Bounds from the relative motion of a pair: 12 bosons in a 3D trap at coupling 2

In the 3D continuum and in oscillator units, 12 bosons have H = Σ (pᵢ² + rᵢ²)/2 + Σ 2/rᵢⱼ, with 66 pairs. Bound the lowest energy E.

Final and intermediate bounds are rounded outwards (lower ones down, upper ones up), with their coefficients rounded in the safe direction. Gaps come from the printed bounds.

1. Hall and Post's identity. Σ pᵢ² = ((Σ pᵢ)² + Σ (pᵢ − pⱼ)²)/12, and the same holds for positions. So H is the centre of mass, at 3/2, plus 1/6 of a sum over pairs of h = −∇² + r²/4 + 12/r.

2. The pair. If φu > 0 and Q = r(h − ε)(φu)/φ ≥ 0, then h ≥ ε at that angular momentum, by Barta's inequality. The polynomial u is the series solution of Q = 0, cut off and rounded down.
ε = 6.5, φ = exp(−0.07r²): Q = −ru″ − (2 − 0.28r²)u′ + (12 − 6.08r + 0.2304r³)u.
Then u = 1 + 6r gives Q ≥ 65.9r − 34.8r² + 0.230r³ + 1.38r⁴ ≥ r(r − 2.85)²(8.096 + 1.38r), term by term.
ε = 6.8, φ = exp(−0.14r²): Q = −ru″ − (2 − 0.56r²)u′ + (12 − 5.96r + 0.1716r³)u.
Then u = 1 + 6r + 11r² gives Q ≥ 0.04r + 99.6r² − 53.1r³ + 1.02r⁴ + 1.88r⁵ ≥ r²(r − 2.893)²(11.897 + 1.88r), term by term.
ε = 7.00, φ = exp(−0.2r²): Q = −ru″ − (2 − 0.8r²)u′ + (12 − 5.8r + 0.09r³)u.
Then u = 1 + 6r + 11r² + 8.5r³ gives Q ≥ 0.2r + 55.8r³ − 28.4r⁴ + 0.99r⁵ + 0.765r⁶ ≥ r³(r − 3.113)²(5.7528 + 0.765r), term by term.
ε = 7.09, φ = exp(−0.23r²): Q = −ru″ − (2 − 0.92r²)u′ + (12 − 5.71r + 0.0384r³)u.
Then u = 1 + 6r + 11.0r² + 8.60r³ + 3.03r⁴ gives Q ≥ 0.29r + 0.06r² + 0.0684r³ + 11.22r⁴ − 5.729r⁵ + 0.3302r⁶ + 0.1163r⁷ ≥ r⁴(r − 3.22)²(1.079 + 0.1163r), term by term.
The first polynomial gives E ≥ 3/2 + 11·6.5 = 73, and the last E ≥ 3/2 + 11·7.09 = 79.49.

3. A tangent instead. 1/r is convex in r², so 1/r ≥ 3/(2d) − r²/(2d³) for any d > 0, which leaves a solvable oscillator. The sum of rᵢⱼ² is the particle number times the sum of squared distances from the centre of mass, so only the relative modes soften, to a frequency Ω. Here Ω² = 1 − 24/d³ and the constant is 198/d. Filling shells, the relative modes give at least (33/2)Ω. At and near the optimized d:
d = 3: Ω = √(1 − 24/3³) ≥ 0.3333 and E ≥ 3/2 + (33/2)·0.3333 + 198/3 ≥ 72.99
d = 3.7: Ω = √(1 − 24/3.7³) ≥ 0.7253 and E ≥ 3/2 + (33/2)·0.7253 + 198/3.7 ≥ 66.98

4. A trial state. With all 12 in exp(−r²/2), the relative motion has the oscillator energy 33/2, half of it kinetic, and Σ⟨1/rᵢⱼ⟩ = 66·√(2/π) ≤ 52.661.

5. The upper bound. Stretching only the relative coordinates by t gives ⟨H⟩ ≤ 3/2 + 33/(4t²) + 33t²/4 + 105.33/t. At t = 1.9, E ≤ 89.01.

Result: 79.49 ≤ E ≤ 89.01. Relative to the trial energy's rise above the free level, 89.01 − 18 = 71.01, the gaps are 22.5% (first polynomial), 13.4% (last polynomial) and 22.6% (tangent). The pair's numerical solution, which guided each ε, would raise 79.49 to 79.94 (uncertified).

Second case. 12 bosons have H = Σ (pᵢ² + rᵢ²)/2 + Σ 5/(2rᵢⱼ), with 66 pairs.

1. Hall and Post's identity. Σ pᵢ² = ((Σ pᵢ)² + Σ (pᵢ − pⱼ)²)/12, and the same holds for positions. So H is the centre of mass, at 3/2, plus 1/6 of a sum over pairs of h = −∇² + r²/4 + 15/r.

2. The pair.
ε = 7.6, φ = exp(−0.1r²): Q = −ru″ − (2 − 0.4r²)u′ + (15 − 7r + 0.21r³)u.
Then u = 1 + 7.5r gives Q ≥ 105r − 49.5r² + 0.21r³ + 1.57r⁴ ≥ r(r − 3.20)²(10.25 + 1.57r), term by term.
ε = 7.92, φ = exp(−0.175r²): Q = −ru″ − (2 − 0.7r²)u′ + (15 − 6.87r + 0.1275r³)u.
Then u = 1 + 7.5r + 17.6r² + 18.1r³ gives Q ≥ 0.03r + 0.525r² + 175.3r³ − 85.39r⁴ + 2.244r⁵ + 2.307r⁶ ≥ r³(r − 3.204)²(17.027 + 2.307r), term by term.
ε = 8.04, φ = exp(−0.21r²): Q = −ru″ − (2 − 0.84r²)u′ + (15 − 6.78r + 0.0736r³)u.
Then u = 1 + 7.5r + 17.6r² + 18.2r³ + 9.16r⁴ gives Q ≥ 0.12r + 1.05r² + 0.1136r³ + 60.42r⁴ − 30.04r⁵ + 1.339r⁶ + 0.6741r⁷ ≥ r⁴(r − 3.25)²(5.720 + 0.6741r), term by term.
ε = 8.112, φ = exp(−0.245r²): Q = −ru″ − (2 − 0.98r²)u′ + (15 − 6.642r + 0.0099r³)u.
Then u = 1 + 7.5r + 17.64r² + 18.51r³ + 9.753r⁴ + 2.594r⁵ + 0.2984r⁶ gives Q ≥ 0.018r + 0.015r² + 0.00942r³ + 0.02523r⁴ + 0.00417r⁵ + 0.14050r⁶ − 0.13083r⁷ + 0.025680r⁸ + 0.0029541r⁹ ≥ r⁶(r − 1.92)²(0.03702 + 0.0029541r), term by term.
The first polynomial gives E ≥ 3/2 + 11·7.6 = 85.1, and the last E ≥ 3/2 + 11·8.112 ≥ 90.73.

3. A tangent instead. Here Ω² = 1 − 30/d³ and the constant is 247.5/d. Filling shells, the relative modes give at least (33/2)Ω. At and near the optimized d:
d = 3.2: Ω = √(1 − 30/3.2³) ≥ 0.2906 and E ≥ 3/2 + (33/2)·0.2906 + 247.5/3.2 ≥ 83.63
d = 4: Ω = √(1 − 30/4³) ≥ 0.7288 and E ≥ 3/2 + (33/2)·0.7288 + 247.5/4 ≥ 75.40

4. A trial state. As in the last case.

5. The upper bound. Stretching only the relative coordinates by t gives ⟨H⟩ ≤ 3/2 + 33/(4t²) + 33t²/4 + 131.66/t. At t = 2.04, E ≤ 102.36.

Result: 90.73 ≤ E ≤ 102.36. Relative to the trial energy's rise above the free level, 102.36 − 18 = 84.36, the gaps are 20.5% (first polynomial), 13.8% (last polynomial) and 22.2% (tangent). The pair's numerical solution would raise 90.73 to 90.91 (uncertified).

Third case. 12 bosons have H = Σ (pᵢ² + rᵢ²)/2 + Σ 4/rᵢⱼ, with 66 pairs.

1. Hall and Post's identity. Σ pᵢ² = ((Σ pᵢ)² + Σ (pᵢ − pⱼ)²)/12, and the same holds for positions. So H is the centre of mass, at 3/2, plus 1/6 of a sum over pairs of h = −∇² + r²/4 + 24/r.

2. The pair.
ε = 10.2, φ = exp(−0.08r²): Q = −ru″ − (2 − 0.32r²)u′ + (24 − 9.72r + 0.2244r³)u.
Then u = 1 + 12r gives Q ≥ 278.2r − 112.8r² + 0.2244r³ + 2.692r⁴ ≥ r(r − 3.710)²(20.199 + 2.692r), term by term.
ε = 10.4, φ = exp(−0.13r²): Q = −ru″ − (2 − 0.52r²)u′ + (24 − 9.62r + 0.1824r³)u.
Then u = 1 + 12r + 46r² + 82r³ gives Q ≥ 2.38r + 10.8r² + 1570r³ − 659r⁴ + 8.39r⁵ + 14.9r⁶ ≥ r³(r − 3.657)²(117.36 + 14.9r), term by term.
ε = 10.56, φ = exp(−0.17r²): Q = −ru″ − (2 − 0.68r²)u′ + (24 − 9.54r + 0.1344r³)u.
Then u = 1 + 12r + 46.4r² + 83.9r³ + 81.7r⁴ gives Q ≥ 0.06r + 0.48r² + 0.1824r³ + 1333r⁴ − 551.0r⁵ + 11.27r⁶ + 10.98r⁷ ≥ r⁴(r − 3.763)²(93.905 + 10.98r), term by term.
ε = 10.73, φ = exp(−0.22r²): Q = −ru″ − (2 − 0.88r²)u′ + (24 − 9.41r + 0.0564r³)u.
Then u = 1 + 12r + 46.43r² + 84.33r³ + 83.43r⁴ + 47.73r⁵ + 15.63r⁶ gives Q ≥ 0.01r + 0.1869r³ + 0.1827r⁴ + 0.27595r⁵ + 140.74r⁶ − 59.847r⁷ + 2.6919r⁸ + 0.88153r⁹ ≥ r⁶(r − 3.85)²(9.479 + 0.88153r), term by term.
The first polynomial gives E ≥ 3/2 + 11·10.2 = 113.7, and the last E ≥ 3/2 + 11·10.73 = 119.53.

3. A tangent instead. Here Ω² = 1 − 48/d³ and the constant is 396/d. Filling shells, the relative modes give at least (33/2)Ω. At and near the optimized d:
d = 3.7: Ω = √(1 − 48/3.7³) ≥ 0.2288 and E ≥ 3/2 + (33/2)·0.2288 + 396/3.7 ≥ 112.30
d = 4.6: Ω = √(1 − 48/4.6³) ≥ 0.7119 and E ≥ 3/2 + (33/2)·0.7119 + 396/4.6 ≥ 99.33

4. A trial state. As in the last case.

5. The upper bound. Stretching only the relative coordinates by t gives ⟨H⟩ ≤ 3/2 + 33/(4t²) + 33t²/4 + 210.65/t. At t = 2.36, E ≤ 138.19.

Result: 119.53 ≤ E ≤ 138.19. Relative to the trial energy's rise above the free level, 138.19 − 18 = 120.19, the gaps are 20.4% (first polynomial), 15.5% (last polynomial) and 21.5% (tangent). The pair's numerical solution would raise 119.53 to 120.16 (uncertified).